Raising a lower bound a few operators at a time: one O–H σ bond and one O–O σ bond of the hydroperoxide ion with its O2–O1–H angle at 125°

The hydroperoxide ion (HO₂⁻, SMILES O[O-], with its heavy atoms numbered from the left), with its O2–O1–H angle set to 125°. Bond lengths in Å: O1–O2 1.46; O1–H 0.96. We keep 4 electrons in 4 atom-centred combinations of RHF/cc-pVDZ orbitals, and freeze the other 14. They are 1 = sp(O1→O2), 2 = p(O2→O1), 3 = sp(O1→H), 4 = s(H).

Let a_p and b_p remove an up and a down electron from orbital p, and E_pq = a_p†a_q + b_p†b_q. Then H = Σ h_pq E_pq + ½ Σ (pq|rs) (E_pq E_rs − δ_qr E_ps) is defined by these rounded integrals, with h_pq = h_qp and (pq|rs) = (qp|rs) = (rs|pq). Any others are set to zero. That can drop small repulsion integrals, apart from their mean field, which we add to h. With that and the rounding, this H is only a model of the active space. Energies are in millihartree.
h11 = −2339, h22 = −1287, h33 = −2399, h44 = −1421, h12 = −373, h13 = −244, h14 = −102, h23 = −11, h24 = −39, h34 = −463
(11|11) = 981, (11|22) = 489, (11|33) = 805, (11|44) = 416, (22|22) = 908, (22|33) = 366, (22|44) = 254, (33|33) = 1071, (33|44) = 545, (44|44) = 752
(12|12) = 13, (13|13) = 72, (14|14) = 8, (23|23) = 2, (34|34) = 21
(11|12) = 15, (11|13) = 27, (11|14) = 35, (11|23) = 5, (11|24) = −4, (11|34) = −25, (22|12) = −4, (22|14) = 22, (22|23) = −10, (22|24) = −16, (22|34) = −9, (33|12) = −8, (33|13) = 30, (33|14) = 15, (33|23) = 19, (33|24) = −3, (33|34) = −2, (44|12) = 2, (44|13) = 19, (44|14) = −18, (44|23) = 9, (44|24) = −3, (44|34) = 42
(12|13) = 3, (12|14) = 2, (12|23) = −2, (12|34) = 2, (13|14) = −4, (13|23) = −3, (13|34) = 9, (14|34) = −4

E₀ is the lowest energy of this finite-basis H for N↑ = 2 up and N↓ = 2 down electrons. Write u_p = a_p†a_p and d_p = b_p†b_p for the occupations. ⟨H⟩ is linear in the moments, the expectation values of normal-ordered products, which make up the reduced density matrices (RDMs). As H is real, we can take the state to be real, so that a product and its adjoint have the same moment. We also average every state over exchanging up and down, so that ⟨d1⟩ = ⟨u1⟩ and so on. Minimizing ⟨H⟩ over all values of the moments that meet a chosen set of necessary conditions is a semidefinite program, and gives a lower bound (the variational 2-RDM method, or bootstrap).

The N-representability conditions that we impose are:
- Sum rules: ⟨(N↑ − 2)X⟩ = ⟨(N↓ − 2)X⟩ = 0, where X is 1, a_p†a_q or b_p†b_q.
- Box bounds: a product of occupations has a moment between 0 and 1, and any other moment is within ±0.5.
- ⟨A†A⟩ ≥ 0 for each single operator A that is a product of one or two creators or annihilators.
- The square O†O has ⟨O†O⟩ ≥ 0 for every real combination O of the operators in a chosen basis, so that their moment matrix ⟨A†B⟩ is positive semidefinite. It has a block for each way of changing N↑ and N↓, up to exchanging them: a†a (with b†b and 1), a†b, aa, ba, a†a†, a†b†, a and a†. Complete blocks give the P (pair), Q (hole pair) and G (particle–hole) conditions.

This H is small enough to diagonalize, so we do that first. To make a trial state, we take the main kets of the exact lowest state, and optimize and round their amplitudes. This trial state, which we don't normalize, gives an upper bound. In its kets, pq creates the singlet pair a_p†b_q† + a_q†b_p†, and pp creates a_p†b_p†.
ψ = 200|11 33⟩ + 198|12 33⟩ + 193|11 34⟩ + 171|12 34⟩ + 126|11 44⟩ + 112|22 33⟩ + 97|12 44⟩ + 86|22 34⟩ + 44|22 44⟩ − 36|11 23⟩ − 32|11 24⟩ + 16|13 22⟩ + 13|14 22⟩ − 7|24 33⟩ − 6|14 33⟩ − 6|33 44⟩ + 4|13 24⟩
Its energy is U ≈ −6042.691, and its correlation energy, counted from the determinant of its most occupied natural orbitals, is 47. The orbitals hold 1.28, 0.73, 1.24 and 0.74 electrons, each rounded separately. By the gap we mean U minus the lower bound, and by a gain or loss a rise or fall of the lower bound. We also solve with complete blocks beforehand, and use that bound and E₀ to judge our progress and decide when to stop.

We start with an empty basis. The bound is then −8032.

At each step we look for single operators or small groups that would rule out the current minimizer, and shortlist them, mainly by cheap estimates that use ψ. We try each candidate by solving again, and keep the one that raises the bound most per operator. Those that we show or work through are picked afterwards: the winner, and a sample that favours large gains and violations. Choices are made before rounding, and ties or very near ties are broken arbitrarily. Gains, losses and computed bounds follow from the rounded gaps, so a very small gain or loss shows as zero. Moments, matrix entries, weights and other diagnostics are each rounded from unrounded values, so they can disagree in the last digits, or show as zero when small. Numbers are computed in floating point unless they are called proved. Proved bounds are rounded outwards, and the windows between them come from the printed numbers, as do percentages. By the minimizer we mean the optimal moments, taken near their analytic centre if they aren't unique.

Step 1. The gap is 1989. We try 22 candidates, and show 5.
The off-diagonal moments that lower the minimizer's energy most, relative to ψ, are ⟨a1†a3⟩ = 0.5 (0.05 in ψ; coefficient −976 in ⟨H⟩, counting every term with this moment), ⟨a1†a4⟩ = 0.5 (0.02 in ψ; coefficient −408 in ⟨H⟩) and ⟨d4a3†a4⟩ = −0.5 (0.16 in ψ; coefficient 168 in ⟨H⟩).
Gains from some candidates: a1†b3†, a3†b1† and a3†b3† → 37; a1†b3† and a3†b3† → 12; a3†b4† and a4†b4† → 162; a4†b3† and a4†b4† → 162; a1†, a3† and a4† → 204.
A larger group can help where its members can't. So when progress is slow, we may also add many of a block's operators at once, and repeatedly drop those that the certificate needs least. Of the groups along the way that are small enough for one step (never over 14) and keep over 15% of the gain that the pruning starts with, we take the one that gains most per operator. Blocks that are hardly violated or lack fewer than four operators are left out. A dash means that the operators added gain too little to be worth pruning, or that pruning left no such group.
block | lowest eigenvalue if complete | missing operators | gain from all | group left by pruning | its gain | per operator
a†a | −5.4 | 33 | 1975 | 1, a1†a3, u2, u4, b1†b2, b1†b3, b2†b1, d2, b3†b1, d3, b3†b4, b4†b3, d4 | 1313 | 101
a†b | −2.6 | 16 | 1730 | a1†b1, a1†b2, a1†b3, a1†b4, a2†b1, a2†b3, a2†b4, a3†b1, a3†b2, a3†b3, a3†b4, a4†b1, a4†b2, a4†b3 | 1619 | 116
aa | −1.2 | 6 | 716 | a2a1, a3a1, a4a1, a3a2, a4a2, a4a3 | 716 | 119
ba | −3.3 | 16 | 1095 | b1a1, b3a1, b4a1, b1a2, b2a2, b3a2, b4a2, b1a3, b3a3, b1a4, b3a4, b4a4 | 1024 | 85
a†a† | −1.2 | 6 | 716 | a1†a2†, a1†a3†, a1†a4†, a2†a3†, a2†a4†, a3†a4† | 716 | 119
a†b† | −2.7 | 16 | 1370 | a1†b1†, a1†b2†, a1†b3†, a2†b2†, a3†b1†, a3†b2†, a3†b3†, a4†b1†, a4†b2†, a4†b3†, a4†b4† | 1192 | 108
a | −0.62 | 4 | 34 | – | – | –
a† | −0.62 | 4 | 204 | a1†, a3†, a4† | 204 | 68
We keep a1†a2†, a1†a3†, a1†a4†, a2†a3†, a2†a4† and a3†a4†.

The dual solution is a certificate: it writes ⟨H⟩ as the bound plus nonnegative terms, such as weighted squares. A term's slack is its value in ψ, so the slacks add up to the gap and show where the bound, or ψ, falls short. In a tight certificate, an operator's square can therefore have a large weight only if the operator nearly annihilates ψ. A certificate's split into squares isn't unique, so squares that we quote in different places can come from different splits.

Step 2. The gap is 1273. We try 22 candidates, and show 12.
(a) The minimizer has ⟨d4a1†a4⟩ = 0.5 (0.01 in ψ; coefficient −72 in ⟨H⟩), ⟨u1d4⟩ = 0.49 and ⟨u4d4⟩ = 0. For O = b4a4 − 0.6 b1a4,
⟨O†O⟩ = ⟨u4d4⟩ + 0.36⟨u1d4⟩ − 1.2⟨d4a1†a4⟩ = 0.00 + 0.18 − 0.60 = −0.42, against 0.17 in ψ.
Adding b1a4 and b4a4 would constrain ⟨d4a1†a4⟩, whose box-bound term has slack 78. They gain 74.
(b) The minimizer has ⟨d4a3†a4⟩ = −0.5 (0.16 in ψ; coefficient 168 in ⟨H⟩), ⟨u4⟩ = 0.49 (0.37 in ψ), ⟨u3⟩ = 0.5, ⟨u3d4⟩ = 0.49 and ⟨a3†a4⟩ = 0.49. For O = a4†b4† + 0.8 a3†b4†,
⟨O†O⟩ = [1 − 2⟨u4⟩ + ⟨u4d4⟩] + 0.64[1 − ⟨u3⟩ − ⟨u4⟩ + ⟨u3d4⟩] + 1.6[⟨d4a3†a4⟩ − ⟨a3†a4⟩] = 0.02 + 0.32 − 1.58 = −1.24, against 0.04 in ψ.
Adding a3†b4† and a4†b4† would constrain ⟨d4a3†a4⟩, whose box-bound term has slack 116. They gain 151.
(c) For O = a4†b3 − 0.8 a4†b4,
⟨O†O⟩ = [⟨u3⟩ − ⟨u3d4⟩] + 0.64[⟨u4⟩ − ⟨u4d4⟩] − 1.6[⟨a3†a4⟩ − ⟨d4a3†a4⟩] = 0.01 + 0.31 − 1.58 = −1.26, against 0.03 in ψ.
Adding a4†b3 and a4†b4 would constrain ⟨d4a3†a4⟩, whose box-bound term has slack 116. They gain 112.
Gains from other candidates: a1†b1, a1†b2 and a3†b2 → 104; a3†b1 and a4†b1 → 98; a3†b2 and a4†b2 → 90; b1a1 and b3a3 → 71; b4a1 and b4a4 → 74; a1†b1† and a3†b3† → 72; a3†b4†, a4†b1† and a4†b4† → 201; a3†b4†, a4†b3† and a4†b4† → 173; a4†b3† and a4†b4† → 151.
We keep a3†b4† and a4†b4†. The operator a4†b4† + 1.3 a3†b4† puts an electron into the bonding combination of s(H) and sp(O1→H), φ4 + 1.3φ3 (where φ_p is orbital p), which already holds 0.98 up electrons. So its square averages to only 0.021 in ψ, against 0.36 for a4†b4† alone. The new certificate has a4†b4† in the square of a4†b4† + 0.41 a3†b4†, with weight 214.

Step 3. The gap is 1122. We try 24 candidates, and show 11.
Terms with most slack, taking at most one from each block: the square of a2†a4† − 0.57 a1†a3† + 0.29 a1†a4† + 0.15 a2†a3† + … with weight 1231 has 80; 160(0.5 − ⟨d4a1†a4⟩) has 78; 144(0.5 + ⟨a1†b1†b3a3⟩) has 72.
(a) The minimizer has ⟨d3a3†a4⟩ = −0.32 (0.31 in ψ; coefficient −8 in ⟨H⟩), ⟨u3d3⟩ = 0.06 (0.35 in ψ), ⟨u3⟩ = 0.53, ⟨u4⟩ = 0.46, ⟨u3d4⟩ = 0.46 and ⟨a3†a4⟩ = 0.49. For O = a3†b3† + 0.7 a3†b4†,
⟨O†O⟩ = [1 − 2⟨u3⟩ + ⟨u3d3⟩] + 0.49[1 − ⟨u3⟩ − ⟨u4⟩ + ⟨u3d4⟩] + 1.4[⟨d3a3†a4⟩ − ⟨a3†a4⟩] = 0.00 + 0.23 − 1.13 = −0.90, against 0.008 in ψ.
Adding a3†b3† would constrain ⟨a3†b3†b4a4⟩, whose box-bound term has slack 29. It gains 44.
(b) The minimizer has ⟨a1†b3†b4a4⟩ = 0.5 (0.01 in ψ; coefficient −16 in ⟨H⟩), ⟨u1d3⟩ = 0.04 (0.39 in ψ), ⟨u1⟩ = 0.51 and ⟨u4d4⟩ = 0. For O = a3†b1† − 0.9 a4†b4†,
⟨O†O⟩ = [1 − ⟨u1⟩ − ⟨u3⟩ + ⟨u1d3⟩] + 0.81[1 − 2⟨u4⟩ + ⟨u4d4⟩] − 1.8⟨a1†b3†b4a4⟩ = 0.00 + 0.06 − 0.90 = −0.84, against 0.39 in ψ.
Adding a3†b1† would constrain ⟨d3a1†a4⟩ and ⟨a1†b3†b4a4⟩, whose box-bound terms have slack 14 + 8 = 22. It gains 21.
(c) The minimizer has ⟨d4a1†a4⟩ = 0.5 (0.01 in ψ; coefficient −72 in ⟨H⟩) and ⟨d4a1†a3⟩ = 0.5 (0.02 in ψ; coefficient 76 in ⟨H⟩). For A = a4†b4†, B = a1†b4† and C = a3†b4†,
⟨A†A⟩ = 1 − 2⟨u4⟩ + ⟨u4d4⟩ = 0.08
⟨A†B⟩ = −⟨a1†a4⟩ + ⟨d4a1†a4⟩ = 0.46, ⟨B†B⟩ = 1 − ⟨u1⟩ − ⟨u4⟩ + ⟨u1d4⟩ = 0.49
⟨A†C⟩ = −⟨a3†a4⟩ + ⟨d4a3†a4⟩ = −0.19, ⟨B†C⟩ = −⟨a1†a3⟩ + ⟨d4a1†a3⟩ = 0.43, ⟨C†C⟩ = 1 − ⟨u3⟩ − ⟨u4⟩ + ⟨u3d4⟩ = 0.47
So O = A − 0.8B + 0.6C has ⟨O†O⟩ = −0.81, against 0.29 in ψ.
Adding a1†b4† would constrain ⟨d4a1†a4⟩ and ⟨d4a1†a3⟩, whose box-bound terms have slack 78 + 15 = 93. It gains 63.
Gains from other candidates: a1†a3 and b3†b1 → 33; a1†b4 and a4†b4 → 75; b1a1 and b3a3 → 67; a1†b1† → 16; a1†b1†, a1†b2† and a2†b1† → 68; a1†b1†, a1†b2† and a4†b1† → 153; a4†b1† → 50; a4†b3† → 22.
We keep a1†b4†, which puts a pair into sp(O1→O2) and s(H).

Step 4. The gap is 1059. We try 23 candidates.
Off the diagonal, the energy is lowered most by ⟨d1a1†a4⟩ = −0.5 (0.02 in ψ; coefficient 140 in ⟨H⟩), ⟨a1†b1†b3a3⟩ = −0.5 (0.00 in ψ; coefficient 144 in ⟨H⟩) and ⟨a1†b3†b1a3⟩ = −0.5 (0.00 in ψ; coefficient 144 in ⟨H⟩).
As a check, we then solve for each operator not yet in block a†b†, with these gains: a1†b1† → 49; a1†b2† → 0; a1†b3† → 26; a2†b1† → 0; a2†b2† → 0; a2†b3† → 1; a2†b4† → 8; a3†b1† → 29; a3†b2† → 0; a3†b3† → 59; a4†b1† → 29; a4†b2† → 2; a4†b3† → 34.
The best of these is also the best of our candidates. We keep a3†b3†, which puts a pair into sp(O1→H). The new certificate has a3†b3† in the square of a3†b3† + 0.05 a4†b4† + 0.04 a1†b4† + 0.04 a3†b4†, with weight 435, and its cross terms with a3†b3† supply all of the coefficient 42 of ⟨a3†b3†b4a4⟩ in ⟨H⟩.

Step 5. The gap is 1000. We try 22 candidates, and show 10.
(a) The minimizer has ⟨a1†b1†b3a3⟩ = −0.5 (0.00 in ψ; coefficient 144 in ⟨H⟩), ⟨u1d1⟩ = 0.04 (0.36 in ψ), ⟨u1⟩ = 0.52, ⟨u3⟩ = 0.57 and ⟨u3d3⟩ = 0.14. For O = a1†b1† + a3†b3†,
⟨O†O⟩ = [1 − 2⟨u1⟩ + ⟨u1d1⟩] + [1 − 2⟨u3⟩ + ⟨u3d3⟩] + 2⟨a1†b1†b3a3⟩ = 0.00 + 0.00 − 1.00 = −1.00, against 0.18 in ψ.
Adding a1†b1† would constrain ⟨a1†b1†b3a3⟩, ⟨d1a1†a4⟩, ⟨a1†b1†b4a3⟩ and ⟨a1†b1†b4a4⟩, whose box-bound terms have slack 72 + 27 + 8 + 8 = 115. It gains 122.
(b) The minimizer has ⟨a1†b2†b3a3⟩ = 0.5 (0.00 in ψ; coefficient −12 in ⟨H⟩), ⟨u2⟩ = 0.5 and ⟨u1d2⟩ = 0.5. For O = a3†b3† − 0.6 a2†b1†,
⟨O†O⟩ = [1 − 2⟨u3⟩ + ⟨u3d3⟩] + 0.36[1 − ⟨u1⟩ − ⟨u2⟩ + ⟨u1d2⟩] − 1.2⟨a1†b2†b3a3⟩ = 0.00 + 0.17 − 0.60 = −0.43, against 0.21 in ψ.
Adding a2†b1† would constrain ⟨a1†b2†b3a3⟩ and ⟨a1†b2†b1a4⟩, whose box-bound terms have slack 6 + 4 = 10. It gains 6. The new minimizer satisfies this square mainly by moving ⟨a1†b2†b3a3⟩ from 0.5 to 0.02.
Gains from other candidates: a3†a1 and b1†b3 → 33; a1†b1 and a1†b2 → 48; a1†b1, a1†b2 and a3†b2 → 114; b1a1 and b3a3 → 61; a1†b1†, a1†b3† and a3†b1† → 252; a1†b3† → 32; a3†b1† → 35; a4†b2† → 2.
We keep a1†b1†, which puts a pair into sp(O1→O2).

In tables, O combines the new operators, and perhaps some already in the basis, so that its square has a negative average at the minimizer.

Step 6. The gap is 878. We try 22 candidates, and show 7.
Slack in each block or other part of the certificate, leaving out any that rounds to zero: box bounds 521, single operators 175, a†a† 75, a†b† 107.
The minimizer has ⟨d2a1†a3⟩ = 0.5 (0.01 in ψ; coefficient 0 in ⟨H⟩), ⟨u2⟩ = 0.5, ⟨u1d2⟩ = 0.49 and ⟨u2d3⟩ = 0.5. For O = a1†b2 + a3†b2,
⟨O†O⟩ = [⟨u2⟩ − ⟨u1d2⟩] + [⟨u2⟩ − ⟨u2d3⟩] − 2⟨d2a1†a3⟩ = 0.01 + 0.00 − 1.00 = −0.99, against 0.19 in ψ.
Adding a1†b2 and a3†b2 would constrain ⟨d2a1†a3⟩, whose box-bound term has slack 59. They gain 60.
Other candidates:
add | O | ⟨O†O⟩ | in ψ | gain
a3†a1, b3†b1 | a3†a1 + b3†b1 | −0.51 | 0.49 | 35
a1†b3†, a3†b1† | a1†b3† + a3†b1† + a3†b3† | −3.2 | 0.28 | 130
a2†b1† | a1†b1† + 0.8 a2†b1† | −1.3 | 0.02 | 59
a2†b1†, a3†b1† | a1†b1† + 0.8 a2†b1† − 0.7 a3†b1† | −2.4 | 0.08 | 107
a2†b2† | a2†b2† + a3†b3† | −1.0 | 0.45 | 15
a4†b2† | a1†b1† + 0.9 a4†b2† | −0.82 | 0.41 | 5
We keep a1†b3† and a3†b1†.

Step 7. The gap is 748. We try 22 candidates, and show 10.
Off the diagonal, the energy is lowered most by ⟨d1a1†a2⟩ = −0.5 (0.31 in ψ; coefficient 60 in ⟨H⟩), ⟨a1†a2⟩ = 0.492 (0.461 in ψ; coefficient −1492 in ⟨H⟩), ⟨d3a2†a3⟩ = −0.5 (−0.02 in ψ; coefficient 76 in ⟨H⟩) and ⟨d2a2†a4⟩ = 0.5 (−0.01 in ψ; coefficient −64 in ⟨H⟩).
The minimizer has ⟨a1†b1†b4a2⟩ = −0.5 (0.01 in ψ; coefficient 8 in ⟨H⟩), ⟨u1d1⟩ = 0.03 (0.36 in ψ), ⟨u1⟩ = 0.51, ⟨u2⟩ = 0.5, ⟨u4⟩ = 0.42 and ⟨u2d4⟩ = 0.03. For O = a1†b1† + 0.9 a4†b2†,
⟨O†O⟩ = [1 − 2⟨u1⟩ + ⟨u1d1⟩] + 0.81[1 − ⟨u2⟩ − ⟨u4⟩ + ⟨u2d4⟩] + 1.8⟨a1†b1†b4a2⟩ = 0.01 + 0.09 − 0.90 = −0.80, against 0.41 in ψ.
Adding a4†b2† would constrain ⟨a1†b3†b4a2⟩, ⟨a1†b1†b4a2⟩ and ⟨d4a2†a4⟩, whose box-bound terms have slack 6 + 4 + 2 = 12. It gains 9. The new minimizer satisfies this square mainly by moving ⟨a1†b1†b4a2⟩ from −0.5 to 0.01.
Other candidates:
add | O | ⟨O†O⟩ | in ψ | gain
a1†b1, a1†b2 | a1†b2 − 0.8 a1†b1 | −1.2 | 0.02 | 37
a2†b3, a2†b4 | a2†b3 − 0.8 a2†b4 | −0.88 | 0.060 | 163
a3†b1, a4†b1 | a4†b1 + 0.7 a3†b1 | −0.41 | 0.092 | 69
b2a2, b2a3 | b2a2 − 0.6 b2a3 | −0.42 | 0.18 | 34
b2a2, b2a4 | b2a2 − b2a4 | −1.0 | 0.23 | 25
a1†b2† | a1†b1† + 0.8 a1†b2† | −1.3 | 0.02 | 66
a2†b1† | a1†b1† + 0.8 a2†b1† | −1.3 | 0.02 | 69
a2†b2†, a2†b3†, a2†b4† | a2†b2† − a2†b4† − 0.9 a2†b3† | −3.0 | 0.28 | 205
a3†b2† | a1†b1† + a3†b2† − 0.9 a1†b3† | −1.4 | 0.49 | 34
We keep a2†b3 and a2†b4. The operator a2†b3 − 1.3 a2†b4 takes an electron from the antibonding combination of sp(O1→H) and s(H), φ3 − 1.3φ4, which holds only 0.009 down electrons. So its square averages to only 0.016 in ψ, against 0.38 for a2†b3 alone. The new certificate has a2†b3 in the square of a2†b3 − 0.98 a2†b4, with weight 369, and its cross terms with a2†b3 supply −724 of the coefficient −1852 of ⟨a3†a4⟩ in ⟨H⟩.

Step 8. The gap is 585. We try 27 candidates, and show 11.
(a) The minimizer has ⟨d2a2†a4⟩ = 0.5 (−0.01 in ψ; coefficient −64 in ⟨H⟩), ⟨u2d2⟩ = 0.04 and ⟨u2d4⟩ = 0.08. For O = b2a2 − b2a4,
⟨O†O⟩ = ⟨u2d2⟩ + ⟨u2d4⟩ − 2⟨d2a2†a4⟩ = 0.04 + 0.08 − 1.00 = −0.88, against 0.23 in ψ.
Adding b2a2 and b2a4 would constrain ⟨d2a2†a4⟩, whose box-bound term has slack 25. They gain 22.
(b) The minimizer has ⟨d1a1†a2⟩ = −0.5 (0.31 in ψ; coefficient 60 in ⟨H⟩), ⟨u1⟩ = 0.52, ⟨u2⟩ = 0.52, ⟨u1d1⟩ = 0.06, ⟨u1d2⟩ = 0.52 and ⟨a1†a2⟩ = 0.48. For O = a1†b1† + 0.8 a2†b1†,
⟨O†O⟩ = [1 − 2⟨u1⟩ + ⟨u1d1⟩] + 0.64[1 − ⟨u1⟩ − ⟨u2⟩ + ⟨u1d2⟩] + 1.6[⟨d1a1†a2⟩ − ⟨a1†a2⟩] = 0.02 + 0.31 − 1.57 = −1.24, against 0.02 in ψ.
Adding a2†b1† would constrain ⟨d1a1†a2⟩, ⟨a1†b2†b1a3⟩, ⟨a1†b2†b3a3⟩ and ⟨a1†b2†b1a4⟩, whose box-bound terms have slack 42 + 6 + 6 + 4 = 58. It gains 69.
(c) The minimizer has ⟨d2a1†a4⟩ = −0.5 (0.00 in ψ; coefficient 88 in ⟨H⟩), ⟨u4⟩ = 0.33 and ⟨a1†a4⟩ = 0.08. For O = a2†b1 − 0.8 a2†b4,
⟨O†O⟩ = [⟨u1⟩ − ⟨u1d2⟩] + 0.64[⟨u4⟩ − ⟨u2d4⟩] − 1.6[⟨a1†a4⟩ − ⟨d2a1†a4⟩] = 0.00 + 0.16 − 0.93 = −0.77, against 0.47 in ψ.
Adding a2†b1 would constrain ⟨d2a1†a4⟩, whose box-bound term has slack 29. It gains 56.
Gains from other candidates: a1†b1 and a1†b2 → 57; a1†b1, a1†b2 and a2†b2 → 112; a1†b2 → 4; a2†b2 → 28; b2a2 and b4a2 → 22; a1†b2† → 62; a1†b2†, a2†b1† and a2†b4† → 124; a4†b2† → 9.
We keep a2†b1†, which puts a pair into sp(O1→O2) and p(O2→O1). The operator a2†b1† + 1.3 a1†b1† puts an electron into the bonding combination of p(O2→O1) and sp(O1→O2), φ2 + 1.3φ1, which already holds 0.98 up electrons. So its square averages to only 0.030 in ψ, against 0.28 for a2†b1† alone. The new certificate has a2†b1† in the square of a1†b1† − 0.31 a3†b1† + 0.23 a1†b3† + 0.14 a2†b1† + …, with weight 183, and its cross terms with a2†b1† supply 52 of the coefficient 60 of ⟨d1a1†a2⟩ in ⟨H⟩.

Step 9. The gap is 516. We try 28 candidates, and show 10.
(a) The minimizer has ⟨d2a1†a4⟩ = −0.5 (0.00 in ψ; coefficient 88 in ⟨H⟩), ⟨u1⟩ = 0.52, ⟨u4⟩ = 0.33, ⟨u1d2⟩ = 0.52, ⟨u2d4⟩ = 0.08 and ⟨a1†a4⟩ = 0.09. For O = a2†b1 − 0.8 a2†b4,
⟨O†O⟩ = [⟨u1⟩ − ⟨u1d2⟩] + 0.64[⟨u4⟩ − ⟨u2d4⟩] − 1.6[⟨a1†a4⟩ − ⟨d2a1†a4⟩] = 0.00 + 0.16 − 0.94 = −0.78, against 0.47 in ψ.
Adding a2†b1 would constrain ⟨d2a1†a4⟩, whose box-bound term has slack 15. It gains 55.
(b) The minimizer has ⟨d2a2†a3⟩ = 0.5 (−0.01 in ψ; coefficient −40 in ⟨H⟩), ⟨u2⟩ = 0.52 and ⟨u2u3⟩ = 0.34. For O = b3†b2 − 0.7 u2,
⟨O†O⟩ = [⟨u2⟩ − ⟨u2u3⟩] + 0.49⟨u2⟩ − 1.4⟨d2a2†a3⟩ = 0.18 + 0.25 − 0.70 = −0.27, against 0.33 in ψ.
Adding u2 and b3†b2 would constrain ⟨d2a2†a3⟩, whose box-bound term has slack 39. They gain 15.
(c) The minimizer has ⟨a1†b1†b2a2⟩ = −0.5 (0.16 in ψ; coefficient 26 in ⟨H⟩) and ⟨a1†b3†b2a2⟩ = 0.5 (−0.01 in ψ; coefficient −8 in ⟨H⟩). For A = a2†b2†, B = a1†b1† and C = a1†b3†,
⟨A†A⟩ = 1 − 2⟨u2⟩ + ⟨u2d2⟩ = 0
⟨A†B⟩ = ⟨a1†b1†b2a2⟩ = −0.5, ⟨B†B⟩ = 1 − 2⟨u1⟩ + ⟨u1d1⟩ = 0.02
⟨A†C⟩ = ⟨a1†b3†b2a2⟩ = 0.5, ⟨B†C⟩ = −⟨a1†a3⟩ + ⟨d1a1†a3⟩ = 0.03, ⟨C†C⟩ = 1 − ⟨u1⟩ − ⟨u3⟩ + ⟨u1d3⟩ = 0.05
So O = A + 0.7B − 0.7C has ⟨O†O⟩ = −1.4, against 0.70 in ψ.
Adding a2†b2† would constrain ⟨a1†b1†b2a2⟩, ⟨d2a1†a2⟩, ⟨a1†b3†b2a2⟩ and ⟨a2†b2†b3a3⟩, whose box-bound terms have slack 17 + 8 + 4 + 2 = 31. It gains 20.
Gains from other candidates: a1†b1 → 3; a1†b4 → 10; b2a2 and b3a2 → 29; b2a2 and b2a3 → 29; a1†b2† → 6; a2†b4† → 50; a4†b3† → 50.
We keep a2†b1, which moves an electron from sp(O1→O2) to p(O2→O1) and flips its spin.

Step 10. The gap is 461. We try 27 candidates.
Terms with most slack: the square of a2†b1 − 0.52 a2†b4 − 0.04 a2†b3 with weight 158 has 64; the square of a1†b1† + 0.42 a3†b3† − 0.42 a1†b3† − 0.35 a3†b1† + … with weight 335 has 47.
Off the diagonal, the energy is lowered most by ⟨a1†a3⟩ = 0.13 (0.05 in ψ; coefficient −976 in ⟨H⟩), ⟨d3a2†a3⟩ = −0.5 (−0.02 in ψ; coefficient 76 in ⟨H⟩), ⟨d2a2†a4⟩ = 0.5 (−0.01 in ψ; coefficient −64 in ⟨H⟩) and ⟨a3†b4†b3a4⟩ = −0.5 (0.27 in ψ; coefficient 42 in ⟨H⟩).
As a check, we then solve for each operator not yet in block a†b, with these gains: a1†b1 → 83; a1†b2 → 17; a1†b3 → 21; a1†b4 → 12; a2†b2 → 42; a3†b1 → 4; a3†b2 → 6; a3†b3 → 16; a3†b4 → 0; a4†b1 → 0; a4†b2 → 0; a4†b3 → 0; a4†b4 → 0.
And for each not yet in block a†b†: a1†b2† → 7; a2†b2† → 18; a2†b3† → 28; a2†b4† → 27; a3†b2† → 32; a4†b1† → 13; a4†b2† → 8; a4†b3† → 44.
The best of these is also the best of our candidates. We keep a1†b1, which flips the spin in sp(O1→O2). The operator a1†b1 + 0.7 a2†b1 puts an electron into the bonding combination of sp(O1→O2) and p(O2→O1), φ1 + 0.7φ2, which already holds 0.98 up electrons. So its square averages to only 0.016 in ψ, against 0.28 for a1†b1 alone. The new certificate has a1†b1 in the square of a2†b1 + 0.89 a1†b1 − 0.2 a2†b3 + 0.07 a2†b4, with weight 513.

Step 11. The gap is 378. We try 28 candidates, and show 10.
(a) The minimizer has ⟨a1†b4†b3a2⟩ = −0.5 (0.23 in ψ; coefficient 8 in ⟨H⟩) and ⟨d2a2†a4⟩ = 0.5 (−0.01 in ψ; coefficient −64 in ⟨H⟩). For A = a2†b4†, B = a1†b4†, C = a2†b2† and D = a2†b3†,
⟨A†A⟩ = 1 − ⟨u2⟩ − ⟨u4⟩ + ⟨u2d4⟩ = 0.34
⟨A†B⟩ = −⟨a1†a2⟩ + ⟨d4a1†a2⟩ = −0.78, ⟨B†B⟩ = 1 − ⟨u1⟩ − ⟨u4⟩ + ⟨u1d4⟩ = 0.21
⟨A†C⟩ = −⟨a2†a4⟩ + ⟨d2a2†a4⟩ = 0.64, ⟨B†C⟩ = ⟨a1†b4†b2a2⟩ = 0, ⟨C†C⟩ = 1 − 2⟨u2⟩ + ⟨u2d2⟩ = 0.18
⟨A†D⟩ = −⟨a3†a4⟩ + ⟨d2a3†a4⟩ = −0.28, ⟨B†D⟩ = ⟨a1†b4†b3a2⟩ = −0.5, ⟨C†D⟩ = −⟨a2†a3⟩ + ⟨d2a2†a3⟩ = 0.58, ⟨D†D⟩ = 1 − ⟨u2⟩ − ⟨u3⟩ + ⟨u2d3⟩ = 0.28
So O = A + 0.9B − 0.9C + 0.9D has ⟨O†O⟩ = −3.9, against 0.29 in ψ.
Adding a2†b2†, a2†b3† and a2†b4† would constrain ⟨d2a2†a3⟩, ⟨d2a2†a4⟩, ⟨d3a2†a3⟩, ⟨a1†b1†b2a2⟩ and 10 more, whose box-bound terms have slack 39 + 25 + 19 + 17 + 53 = 153. They gain 153, and separately they gain 18, 27 and 27.
(b) The minimizer has ⟨a1†b3†b4a2⟩ = −0.5 (0.20 in ψ; coefficient 8 in ⟨H⟩) and ⟨d4a1†a2⟩ = −0.33 (0.17 in ψ; coefficient 8 in ⟨H⟩). For A = a2†b4†, B = a1†b4† and C = a1†b3†,
⟨A†A⟩ = 1 − ⟨u2⟩ − ⟨u4⟩ + ⟨u2d4⟩ = 0.34
⟨A†B⟩ = −⟨a1†a2⟩ + ⟨d4a1†a2⟩ = −0.78, ⟨B†B⟩ = 1 − ⟨u1⟩ − ⟨u4⟩ + ⟨u1d4⟩ = 0.21
⟨A†C⟩ = ⟨a1†b3†b4a2⟩ = −0.5, ⟨B†C⟩ = −⟨a3†a4⟩ + ⟨d1a3†a4⟩ = −0.07, ⟨C†C⟩ = 1 − ⟨u1⟩ − ⟨u3⟩ + ⟨u1d3⟩ = 0.04
So O = A + 0.9B + 0.7C has ⟨O†O⟩ = −1.7, against 0.19 in ψ.
Adding a2†b4† would constrain ⟨a1†b3†b4a2⟩, ⟨a1†b1†b4a2⟩ and ⟨d4a2†a4⟩, whose box-bound terms have slack 6 + 4 + 2 = 12. It gains 27.
Gains from other candidates: u2 and b3†b2 → 21; a1†b3 → 20; a2†b2 → 44; a4†b1 → 1; b2a2 and b4a2 → 24; b2a2 and b2a3 → 35; a2†b2† → 18; a4†b3† → 48.
We keep a2†b2†, a2†b3† and a2†b4†. The operator a2†b4† + 1.3 a1†b4† puts an electron into the bonding combination of p(O2→O1) and sp(O1→O2), φ2 + 1.3φ1, which already holds 0.98 up electrons. So its square averages to only 0.028 in ψ, against 0.39 for a2†b4† alone. The new certificate has a2†b4† in the square of a1†b4† + 0.8 a2†b4† − 0.24 a2†b2† + 0.17 a3†b4† + …, with weight 133, and its cross terms with a2†b4† supply −52 of the coefficient −64 of ⟨d2a2†a4⟩ in ⟨H⟩.

Step 12. The gap is 224.5. We try 22 candidates, and show 8.
Terms with most slack: the square of a4†b4† + 0.61 a3†b4† + 0.53 a3†b1† + 0.46 a1†b3† + … with weight 211 has 47; 42(0.5 + ⟨a3†b4†b3a4⟩) has 32.
Off the diagonal, the energy is lowered most by ⟨a1†a3⟩ = 0.12 (0.05 in ψ; coefficient −976 in ⟨H⟩), ⟨a3†b4†b3a4⟩ = −0.5 (0.27 in ψ; coefficient 42 in ⟨H⟩) and ⟨a1†b2†b1a2⟩ = −0.5 (0.28 in ψ; coefficient 26 in ⟨H⟩).
add | O | ⟨O†O⟩ | in ψ | gain
a1†a4, b3†b2 | a1†a4 + b3†b2 | −0.47 | 0.27 | 11.6
a2†b2 | a1†b1 − 0.9 a2†b2 + 0.8 a2†b1 | −0.90 | 0.30 | 30.4
a3†b1, a4†b4 | a3†b1 − 0.9 a2†b4 + 0.9 a4†b4 | −1.1 | 0.63 | 29.3
a3†b3 | a2†b4 − 0.9 a2†b3 + 0.4 a3†b3 | −0.046 | 0.062 | 10.0
a3†b4 | a3†b4 + 0.9 a2†b4 − 0.7 a2†b3 | −0.26 | 0.12 | 20.3
a4†b4 | a1†b1 − 0.9 a4†b4 | −0.31 | 0.51 | 5.6
a4†b1† | a4†b1† − 0.9 a2†b1† − 0.8 a3†b4† | −1.5 | 0.61 | 16.2
a4†b3† | a4†b3† − 0.9 a1†b4† + 0.8 a2†b3† | −1.1 | 0.30 | 46.9
We keep a4†b3†, which puts a pair into sp(O1→H) and s(H). To see why a4†b3† and a4†b4† go together, note that a4†b3†|12 34⟩ = −a4†b4†|12 33⟩. These kets have amplitudes 171 and 198 in ψ, so they cancel in a4†b3† + 0.86 a4†b4†. Its square averages to 0.0087 in ψ, against 0.28 for a4†b3† alone. The new certificate has a4†b3† in the square of a4†b3† + 0.83 a4†b4† + 0.67 a3†b3† + 0.07 a3†b4† + …, with weight 292, and its cross terms with a4†b3† supply −878 of the coefficient −1852 of ⟨a3†a4⟩ in ⟨H⟩.

If a square averages to −v at the minimizer, forcing it up to zero should raise the bound by about kv²/2, where k is its stiffness. A new operator often gains more than that, since it allows other squares too. One extra solve gives the stiffness of every square: 1/k = gᵀ(∇²Φ)⁻¹g, where g is the gradient of that average with respect to the independent moments, and Φ = −μ Σ log det is the interior-point solver's barrier, summed over the blocks and scalar inequalities, at the central path's point with μ = gap/200. These estimates can be a poor guide, so we leave them out at steps where box bounds account for much of the gap.

Step 13. The gap is 177.6. We try 23 candidates, and show 10.
(a) The minimizer has ⟨a1†b2†b1a2⟩ = −0.5 (0.28 in ψ; coefficient 26 in ⟨H⟩), ⟨u1⟩ = 0.61, ⟨u2⟩ = 0.41, ⟨u1d1⟩ = 0.31, ⟨u1d2⟩ = 0.36, ⟨u2d2⟩ = 0, ⟨a1†a2⟩ = 0.44, ⟨d1a1†a2⟩ = 0.26 and ⟨d2a1†a2⟩ = 0.20. For O = a1†b1 − 0.9 a2†b2 + 0.8 a2†b1,
⟨O†O⟩ = [⟨u1⟩ − ⟨u1d1⟩] + 0.81[⟨u2⟩ − ⟨u2d2⟩] + 0.64[⟨u1⟩ − ⟨u1d2⟩] + 1.8⟨a1†b2†b1a2⟩ − 1.6⟨d1a1†a2⟩ − 1.44[⟨a1†a2⟩ − ⟨d2a1†a2⟩] = 0.30 + 0.33 + 0.16 − 0.90 − 0.42 − 0.35 = −0.88, against 0.30 in ψ.
Adding a2†b2 would give the enlarged matrix the lowest eigenvalue −0.38, whose eigenvector's square has stiffness 1200, which suggests a gain of 87. It gains 29.2.
(b) The minimizer has ⟨a1†b2†b4a4⟩ = 0.29 (0.00 in ψ; coefficient 0 in ⟨H⟩) and ⟨a1†b2†b4a3⟩ = −0.33 (0.00 in ψ; coefficient 0 in ⟨H⟩). For A = a4†b2, B = a1†b4, C = a4†b1 and D = a2†b3,
⟨A†A⟩ = ⟨u2⟩ − ⟨u2d4⟩ = 0.24
⟨A†B⟩ = −⟨a1†b2†b4a4⟩ = −0.29, ⟨B†B⟩ = ⟨u4⟩ − ⟨u1d4⟩ = 0.11
⟨A†C⟩ = ⟨a1†a2⟩ − ⟨d4a1†a2⟩ = 0.33, ⟨B†C⟩ = −⟨a1†b1†b4a4⟩ = 0.16, ⟨C†C⟩ = ⟨u1⟩ − ⟨u1d4⟩ = 0.34
⟨A†D⟩ = −⟨a2†b2†b4a3⟩ = −0.24, ⟨B†D⟩ = −⟨a1†b3†b4a2⟩ = −0.14, ⟨C†D⟩ = −⟨a1†b2†b4a3⟩ = 0.33, ⟨D†D⟩ = ⟨u3⟩ − ⟨u2d3⟩ = 0.31
So O = A + 0.9B − 0.9C + 0.8D has ⟨O†O⟩ = −1.6, against 0.09 in ψ.
Adding a1†b4, a4†b1 and a4†b2 would give eigenvalue −0.63 and stiffness 460, so we expect 91. They gain 23.4, and separately they gain 0.2, 19.5 and 14.8.
Gains from other candidates: a3†b1 → 18.9; a4†b1 and a4†b2 → 22.5; a4†b2 → 14.8; a4†b3 → 0.1; b2a1, b1a2 and b4a4 → 22.3; b2a2 and b4a4 → 15.0; a1†b2† → 26.5; a3†b2† → 4.9.
We keep a2†b2, which flips the spin in p(O2→O1).

Step 14. The gap is 148.4. We try 22 candidates, and show 11.
Slack by part: box bounds 17, single operators 2, a†b 17, a†a† 25, a†b† 87.
Terms with most slack: the square of a4†b4† + 0.8 a3†b1† + 0.64 a1†b3† + 0.48 a2†b2† + … with weight 123 has 45; the square of a2†a4† + 0.59 a2†a3† − 0.59 a3†a4† + 0.53 a1†a4† + … with weight 320 has 15; the square of a2†b1 + 0.74 a1†b1 − 0.2 a2†b3 − 0.1 a2†b2 + … with weight 317 has 12.
(a) The minimizer has ⟨a1†b2†b3a2⟩ = 0.5 (−0.03 in ψ; coefficient −8 in ⟨H⟩), ⟨u1⟩ = 0.60, ⟨u2⟩ = 0.41, ⟨u3⟩ = 0.61, ⟨u1d2⟩ = 0.35 and ⟨u2d3⟩ = 0.30. For O = a2†b3† − 0.9 a1†b2†,
⟨O†O⟩ = [1 − ⟨u2⟩ − ⟨u3⟩ + ⟨u2d3⟩] + 0.81[1 − ⟨u1⟩ − ⟨u2⟩ + ⟨u1d2⟩] − 1.8⟨a1†b2†b3a2⟩ = 0.28 + 0.28 − 0.90 = −0.34, against 0.53 in ψ.
Adding a1†b2† would give eigenvalue −0.50 and stiffness 58, so we expect 7.3. It gains 8.7.
(b) The minimizer has ⟨u1d1⟩ = 0.30, ⟨u1d3⟩ = 0.29, ⟨u2d2⟩ = 0, ⟨d1a1†a3⟩ = 0.08 and ⟨a1†b2†b1a2⟩ = 0.30. For O = a2†b2 + a3†b1 + 0.7 a1†b1,
⟨O†O⟩ = [⟨u2⟩ − ⟨u2d2⟩] + [⟨u1⟩ − ⟨u1d3⟩] + 0.49[⟨u1⟩ − ⟨u1d1⟩] − 2⟨a1†b2†b3a2⟩ − 1.4⟨a1†b2†b1a2⟩ − 1.4⟨d1a1†a3⟩ = 0.41 + 0.31 + 0.15 − 1.00 − 0.42 − 0.11 = −0.66, against 0.30 in ψ.
Adding a3†b1 would give eigenvalue −0.43 and stiffness 220, so we expect 20. It gains 17.9.
(c) The minimizer has ⟨a1†b3†b2a4⟩ = −0.17 (0.00 in ψ; coefficient 0 in ⟨H⟩). For A = a3†b4, B = a2†b1 and C = a2†b2,
⟨A†A⟩ = ⟨u4⟩ − ⟨u3d4⟩ = 0.06
⟨A†B⟩ = −⟨a1†b3†b2a4⟩ = 0.17, ⟨B†B⟩ = ⟨u1⟩ − ⟨u1d2⟩ = 0.25
⟨A†C⟩ = −⟨a2†b3†b2a4⟩ = 0, ⟨B†C⟩ = ⟨a1†a2⟩ − ⟨d2a1†a2⟩ = 0.24, ⟨C†C⟩ = ⟨u2⟩ − ⟨u2d2⟩ = 0.41
So O = A − 0.8B + 0.4C has ⟨O†O⟩ = −0.14, against 0.17 in ψ.
Adding a3†b4 would give eigenvalue −0.13 and stiffness 24, so we expect 0.2. It gains 10.0.
Gains from other candidates: a1†a4, a3†a2 and b1†b4 → 15.4; a1†b3 → 10.5; a3†b2 → 12.3; a3†b3 → 15.8; a4†b1 → 15.8; a4†b1 and a4†b2 → 18.0; a3†b2† → 5.9; a4†b1† → 5.4.
We keep a3†b1, which moves an electron from sp(O1→O2) to sp(O1→H) and flips its spin.

Step 15. The gap is 130.5. We try 23 candidates, and show 8.
(a) The minimizer has ⟨a2†b3†b2a3⟩ = −0.5 (0.01 in ψ; coefficient 4 in ⟨H⟩). For A = a2†b2, B = a3†b3 and C = a2†b1,
⟨A†A⟩ = ⟨u2⟩ − ⟨u2d2⟩ = 0.41
⟨A†B⟩ = −⟨a2†b3†b2a3⟩ = 0.5, ⟨B†B⟩ = ⟨u3⟩ − ⟨u3d3⟩ = 0.31
⟨A†C⟩ = ⟨a1†a2⟩ − ⟨d2a1†a2⟩ = 0.23, ⟨B†C⟩ = −⟨a1†b3†b2a3⟩ = −0.15, ⟨C†C⟩ = ⟨u1⟩ − ⟨u1d2⟩ = 0.28
So O = A − B − 0.7C has ⟨O†O⟩ = −0.67, against 0.31 in ψ.
Adding a3†b3 would give eigenvalue −0.36 and stiffness 63, so we expect 4.1. It gains 10.4.
(b) The minimizer has ⟨a1†b4†b1a4⟩ = −0.5 (0.00 in ψ; coefficient 16 in ⟨H⟩), ⟨u3⟩ = 0.61, ⟨u4⟩ = 0.38, ⟨u1u4⟩ = 0.29, ⟨u2u3⟩ = 0.31, ⟨a1†a3†a4a2⟩ = 0.15 and ⟨a1†b3†b2a4⟩ = −0.18. For O = a1†a4 + b1†b4 + 0.4 b2†b3,
⟨O†O⟩ = 2[⟨u4⟩ − ⟨u1u4⟩] + 0.16[⟨u3⟩ − ⟨u2u3⟩] + 2⟨a1†b4†b1a4⟩ + 0.8⟨a1†b3†b2a4⟩ − 0.8⟨a1†a3†a4a2⟩ = 0.18 + 0.05 − 1.00 − 0.14 − 0.12 = −1.03, against 0.16 in ψ.
Adding a1†a4, b1†b4 and b2†b3 would give eigenvalue −0.47 and stiffness 470, so we expect 52. They gain 9.3.
Gains from other candidates: a1†b2 → 7.2; a3†b2 → 2.5; a4†b4 → 6.5; b1a2 and b2a2 → 17.8; a3†b2† → 4.0; a4†b1† → 6.4.
We keep a3†b3, which flips the spin in sp(O1→H).

Step 16. The gap is 120.1. We try 22 candidates, and show 8.
Off the diagonal, the energy is lowered most by ⟨a1†a3⟩ = 0.11 (0.05 in ψ; coefficient −976 in ⟨H⟩), ⟨a1†b3†b1a3⟩ = −0.08 (0.00 in ψ; coefficient 144 in ⟨H⟩), ⟨a1†b4†b1a4⟩ = −0.5 (0.00 in ψ; coefficient 16 in ⟨H⟩) and ⟨d4a1†a4⟩ = 0.10 (0.01 in ψ; coefficient −72 in ⟨H⟩).
add | lowest eigenvector of the enlarged matrix | eigenvalue −v | eigenvector's square in ψ | k | kv²/2 | gain
a1†a4, b1†b4 | 0.7 a1†a4 + 0.7 b1†b4 | −0.41 | 0.13 | 420 | 35 | 6.5
a4†b2 | 0.5 a3†b1 + 0.5 a4†b2 + 0.4 a2†b2 + 0.3 a1†b1 + … | −0.089 | 0.015 | 820 | 3.2 | 2.9
a4†b4 | 0.7 a1†b1 − 0.6 a4†b4 − 0.3 a3†b3 + 0.2 a2†b2 + … | −0.34 | 0.059 | 55 | 3.2 | 7.6
b2a1, b2a2 | 0.9 b2a2 − 0.4 b2a1 | −0.087 | 0.0024 | 5400 | 20 | 14.1
b1a2, b2a2 | 0.9 b2a2 − 0.4 b1a2 | −0.087 | 0.0024 | 5400 | 20 | 14.1
a3†b2† | 0.5 a3†b2† + 0.4 a3†b1† − 0.4 a1†b3† − 0.4 a2†b3† + … | −0.12 | 0.023 | 220 | 1.6 | 1.6
a4†b1† | 0.7 a1†b4† + 0.6 a4†b1† + 0.3 a2†b4† − 0.2 a2†b3† + … | −0.34 | 0.092 | 25 | 1.4 | 5.1
a4†b2† | 0.6 a1†b3† − 0.5 a3†b1† + 0.4 a4†b2† − 0.2 a2†b1† + … | −0.10 | 0.021 | 45 | 0.2 | 0.0
We keep a4†b4, which flips the spin in s(H). Note that a4†b4|12 34⟩ = −a3†b3|12 34⟩. So this ket of ψ is annihilated by a4†b4 + a3†b3. Its square averages to 0.0077 in ψ, against 0.27 for a4†b4 alone. The new certificate has a4†b4 in the square of a3†b3 + 0.86 a4†b4 − 0.48 a1†b1 − 0.39 a2†b3 + …, with weight 20, and its cross terms with a4†b4 supply all of the coefficient 16 of ⟨a1†b4†b1a4⟩ in ⟨H⟩.

Steps 17 to 19, showing only what we keep:
step | gap | add | O | ⟨O†O⟩ | in ψ | gain
17 | 112.5 | a1†b2, a4†b1, a4†b2 | a4†b2 − 0.9 a4†b1 − 0.5 a1†b2 | −0.22 | 0.047 | 42.9
18 | 69.6 | a3†b4 | a3†b4 + 0.7 a1†b1 + 0.6 a2†b2 + 0.5 a4†b4 | −0.12 | 0.006 | 8.4
19 | 61.2 | a1†b4 | a1†b4 − 0.6 a4†b1 + 0.6 a4†b2 + 0.5 a2†b3 | −0.032 | 0.035 | 3.6

Step 20. The gap is 57.6. We try 22 candidates, and show 6.
Terms with most slack: the square of a1†a3† + 0.61 a2†a4† + 0.56 a2†a3† + 0.54 a1†a4† + … with weight 327 has 14; the square of a1†b3† + 0.41 a1†b4† + 0.23 a2†b3† − 0.22 a3†b3† + … with weight 637 has 10; the square of a2†b3 − 0.89 a2†b4 − 0.24 a1†b2 − 0.24 a2†b1 + … with weight 303 has 7.
Off the diagonal, the energy is lowered most by ⟨d4a3†a4⟩ = 0.148 (0.162 in ψ; coefficient 168 in ⟨H⟩).
Gains from some candidates: a4†b3 → 2.1; b1a2 and b2a2 → 1.4; b3a4 and b4a4 → 0.2; a1†b2† → 0.3; a3†b2† → 0.6; a4†b2† → 0.3.
We again try pruning whole blocks.
block | lowest eigenvalue if complete | missing operators | gain from all | group left by pruning | its gain | per operator
a†a | −0.16 | 33 | 55.6 | u2, u4, d2, d3, b3†b4, b4†b3 | 26.1 | 4.4
ba | −0.058 | 16 | 3.0 | – | – | –
a†b† | −0.038 | 4 | 0.8 | – | – | –
We keep u2, u4, d2, d3, b3†b4 and b4†b3.

Steps 21 to 29, showing only what we keep:
step | gap | add | O | ⟨O†O⟩ | in ψ | gain
21 | 31.5 | a2†a1 | u2 − 0.9 d3 + 0.8 b3†b4 − 0.7 a2†a1 + 0.4 d2 + 0.2 u4 | −0.033 | 0.049 | 8.0
22 | 23.52 | b1†b2 | b1†b2 − d3 + 0.9 d2 − 0.7 b4†b3 + 0.5 u2 | −0.039 | 0.039 | 5.42
23 | 18.10 | d4 | b3†b4 − 0.9 b1†b2 − 0.7 u2 − 0.7 d2 + 0.7 d4 + 0.4 a2†a1 | −0.017 | 0.014 | 3.32
24 | 14.78 | b1†b4 | (no short one found with round coefficients and a sizeable violation) | – | – | 2.35
25 | 12.43 | 1 | (no short one found with round coefficients and a sizeable violation) | – | – | 1.48
26 | 10.95 | a4†b3 | a2†b2 + a4†b4 − 0.9 a2†b1 − 0.9 a4†b3 | −0.10 | 0.014 | 1.59
27 | 9.36 | a4†a3 | (no short one found with round coefficients and a sizeable violation) | – | – | 1.43
28 | 7.93 | a3†a4 | (no short one found with round coefficients and a sizeable violation) | – | – | 0.82
29 | 7.11 | b2†b1 | (no short one found with round coefficients and a sizeable violation) | – | – | 0.75

With 46 operators added, the bound is −6049.05 and the gap is 6.36. We stop here to keep the program small.

To judge what completing one block would gain, we can add up kv²/2 over the negative eigenvectors that it would have at the last minimizer:
block | lowest eigenvalue | Σ kv²/2 | gain
a†a | −0.0094 | 1.6 | 4.38
a†b | −0.0066 | 0.33 | 0.95
aa | 0 | 0 | 0.00
ba | −0.023 | 2.7 | 3.37
a†b† | −0.0035 | 0.25 | 0.51
Completing every block, which gives all of P, Q and G, would leave a gap of 0.860. Adding the T1 and T2 conditions as well, ⟨O†O + OO†⟩ ≥ 0 for every cubic O, would leave 0.093.

To see which of the first 18 choices still matter, we take each out of the final basis in turn:
operators | gain when added | loss if removed now
a1†a2†, a1†a3†, a1†a4†, a2†a3†, a2†a4†, a3†a4† | 716 | 27.0
a3†b4†, a4†b4† | 151 | 3.34
a1†b4† | 63 | 1.58
a3†b3† | 59 | 75.4
a1†b1† | 122 | 76.4
a1†b3†, a3†b1† | 130 | 3.51
a2†b3, a2†b4 | 163 | 6.45
a2†b1† | 69 | 4.69
a2†b1 | 55 | 3.46
a1†b1 | 83 | 12.11
a2†b2†, a2†b3†, a2†b4† | 153 | 6.64
a4†b3† | 46.9 | 1.07
a2†b2 | 29.2 | 6.95
a3†b1 | 17.9 | 5.88
a3†b3 | 10.4 | 4.02
a4†b4 | 7.6 | 10.35
a1†b2, a4†b1, a4†b2 | 42.9 | 13.19
a3†b4 | 8.4 | 4.82

A cheaper search takes the candidate with the highest score per operator at each step, without trying the others. Let −v be the lowest eigenvalue that the candidate's block would have at the minimizer, and s the average in ψ of that eigenvector's square. From the same start, each score picks up to 13 operators, and stops sooner if it finds no candidate that fits. These are its picks, and the gap after each:
By the violation v: a1†b3†, a3†b1† and a3†b3† → 1952; a1†b1† → 1848; a1†b2† → 1784; a4†b1† → 1704; a4†b2† → 1658; a4†b3† → 1513; a4†b4† → 1272; a2†b2† → 1242; a3†b2† → 797; a3†b4† → 749; a2†b1† → 625.
By the relative violation v/(v + s): a1†b2 and a2†b2 → 1966; a3†b2 → 1876; a4†b2 → 1740; a1†b3 → 1723; a2†b3 → 1669; a2†b4 → 1580; a2†b1 → 1221; a1†b4 → 1188; a3†b4 → 1137; a1†b1 → 1019; a3†b1 → 779; a4†b1 → 560.
By their product v²/(v + s): a1†b3†, a3†b1† and a3†b3† → 1952; a1†b1† → 1848; a1†b2† → 1784; a4†b1† → 1704; a4†b2† → 1658; a4†b3† → 1513; a4†b4† → 1272; a3†b2† → 962; a2†b2† → 797; a3†b4† → 749; a2†b1† → 625.
The search above, which also added many operators at once and pruned them, left 748 after 13 operators.

The sum-of-squares certificate for the conditions that we chose, rounded to rational numbers and verified in exact arithmetic, proves E₀ ≥ −6049.05. These are some of its main squares:
weight | operator | slack
711 | u4 + 0.61 d4 + 0.5 b3†b4 − 0.98 + … | 0.6
624 | d2 + 0.79 b1†b2 + 0.48 u2 − 0.52 + … | 0.5
407 | d3 + 0.71 d4 − 0.37 u2 − 0.68 + … | 0.8
380 | a1†b1† + 0.62 a2†b1† + 0.23 a3†b4† + 0.19 a3†b3† + … | 0.5
338 | a4†b3† + 0.79 a3†b3† + 0.3 a4†b4† − 0.22 a3†b4† + … | 0.5
323 | a4†b4 + 0.76 a3†b4 − 0.38 a4†b3 + 0.31 a1†b4 + … | 0.4

With the trial state, we have proved −6049.05 ≤ E₀ ≤ −6042.69, a window of 6.36, or 14% of ψ's correlation energy. Our earlier diagonalization gave E₀ ≈ −6042.78, so the lower bound is off by 6.27 and the upper by 0.09.